An electron in a layer with a Coulomb-like wall potential and an electric field: local-energy bounds

In effective atomic units, H = −½ d²/dz² + 1/z − z acts in the 1D continuum region 0 < z < 2, with ψ = 0 on both walls. The electric force is 1, towards the right wall. Bound E, the lowest level, from both sides.

Bounds, including intermediate ones, are rounded outwards (lower ones down, upper ones up). Gaps and shortfalls come from the printed numbers.

Since 1/z − z ≥ −1.5, and the lowest level without it is at least 1.233, E ≥ −0.2670.

Put z = 2x and write ψ = f(x). On 0 < x < 1,
  Hf = [−x f″ + (4 − 16x²)f]/(8x).
The boundary conditions are f(0) = 0 and f(1) = 0. If f > 0 inside, E lies between the extremes of the local energy e = Hf/f (Barta). For e to stay finite, f needs f″(0) = 4f′(0) and f″(1) = 0.

For f = a₀ + a₁x + a₂x² + a₃x³ + a₄x⁴ that means a₀ = 0, 2a₁ − a₂ = 0, a₀ + a₁ + a₂ + a₃ + a₄ = 0 and a₂ + 3a₃ + 6a₄ = 0, so f = 3x + 6x² − 16x³ + 7x⁴ = x(1 − x)(3 + 9x − 7x²). Then e = (30 − 19x − 36x² + 28x³)/(6 + 18x − 14x²), which is least at x = 1 and greatest at x = 0, so 0.3 ≤ E ≤ 5.

Degree 5 allows:
  f = x(1 − x)(1 + 3x + 3x² − 4x³) = x + 2x² − 7x⁴ + 4x⁵,
  f′ = 1 + 4x − 28x³ + 20x⁴,
  f″ = 4 − 84x² + 80x³,
  8x·Hf = 8x² + 68x³ − 140x⁴ + 16x⁵ + 112x⁶ − 64x⁷,
  e = (2 + 19x − 16x² − 12x³ + 16x⁴)/(2 + 6x + 6x² − 8x³).
Expand both polynomials in x^j(1 − x)^(4 − j):
j | numerator | denominator | ratio
0 | 2 | 2 | 1.00
1 | 27 | 14 | 1.93
2 | 53 | 36 | 1.47
3 | 21 | 30 | 0.70
4 | 9 | 6 | 1.50
The denominators are positive, so f has no other zero and e is a weighted mean of the ratios. Rows 3 and 1 prove 0.70 ≤ E ≤ 1.93. Subdivision sharpens that to 1.00 ≤ E ≤ 1.51, with e least at x = 0.

Degree 8 does better:
  f = x(1 − x)(3 + 9x + 8x² − 10x⁴ − 5x⁵ + 5x⁶) = 3x + 6x² − x³ − 8x⁴ − 10x⁵ + 5x⁶ + 10x⁷ − 5x⁸,
  f′ = 3 + 12x − 3x² − 32x³ − 50x⁴ + 30x⁵ + 70x⁶ − 40x⁷,
  f″ = 12 − 6x − 96x² − 200x³ + 150x⁴ + 420x⁵ − 280x⁶,
  8x·Hf = 30x² + 44x³ + 72x⁴ − 174x⁵ − 272x⁶ + 480x⁷ − 100x⁸ − 160x⁹ + 80x¹⁰,
  e = (15 + 37x + 73x² − 14x³ − 150x⁴ + 90x⁵ + 40x⁶ − 40x⁷)/(12 + 36x + 32x² − 40x⁴ − 20x⁵ + 20x⁶).
Expand both polynomials in x^j(1 − x)^(7 − j):
j | numerator | denominator | ratio
0 | 15 | 12 | 1.2500
1 | 142 | 120 | 1.1833
2 | 610 | 500 | 1.2200
3 | 1431 | 1120 | 1.2777
4 | 1789 | 1420 | 1.2599
5 | 1156 | 972 | 1.1893
6 | 406 | 320 | 1.2688
7 | 51 | 40 | 1.2750
Rows 1 and 3 prove 1.1833 ≤ E ≤ 1.2777. Subdivision sharpens that to 1.2185 ≤ E ≤ 1.2750, with e least near x = 0.12.

The next level is Δ ≈ 4.19 higher. Polynomials fitted to flatten e about a numerical solution's energy, checked exactly, give:
degree | lower | upper | gap/Δ | seconds
6 | 1.03 | 1.52 | 0.12 | 0.008
8 | 1.235 | 1.248 | 0.0031 | 0.01
10 | 1.24155 | 1.24202 | 1.1e-4 | 0.01
12 | 1.241775 | 1.241795 | 4.8e-6 | 0.03
15 | 1.241784733 | 1.241784770 | 8.8e-9 | 0.03

At E ≈ 1.2418 the eigenfunction's series begins x + 2x² − 0.322x³ − 3.10x⁴ − 2.06x⁵, and f/3 begins x + 2x² − 0.333x³ − 2.67x⁴ − 3.33x⁵. The printed f of degree 8 has ⟨z⟩ ≈ 1.150, against 1.150 for the eigenfunction (both uncertified). Its bounds are 0.013 Δ apart, while its mean energy is only 7.2e-7 Δ above E (from unrounded values). The comparison bound falls short of the best upper bound by 0.36 Δ (potential's minimum).

The lowest level of H + gz is concave in g, with slope ⟨z⟩. Local-energy bounds put it above 1.35647 at g = 0.1, above 1.12655 at g = −0.1 and below 1.24179 at g = 0. The two chords give 1.1468 ≤ ⟨z⟩ ≤ 1.1524.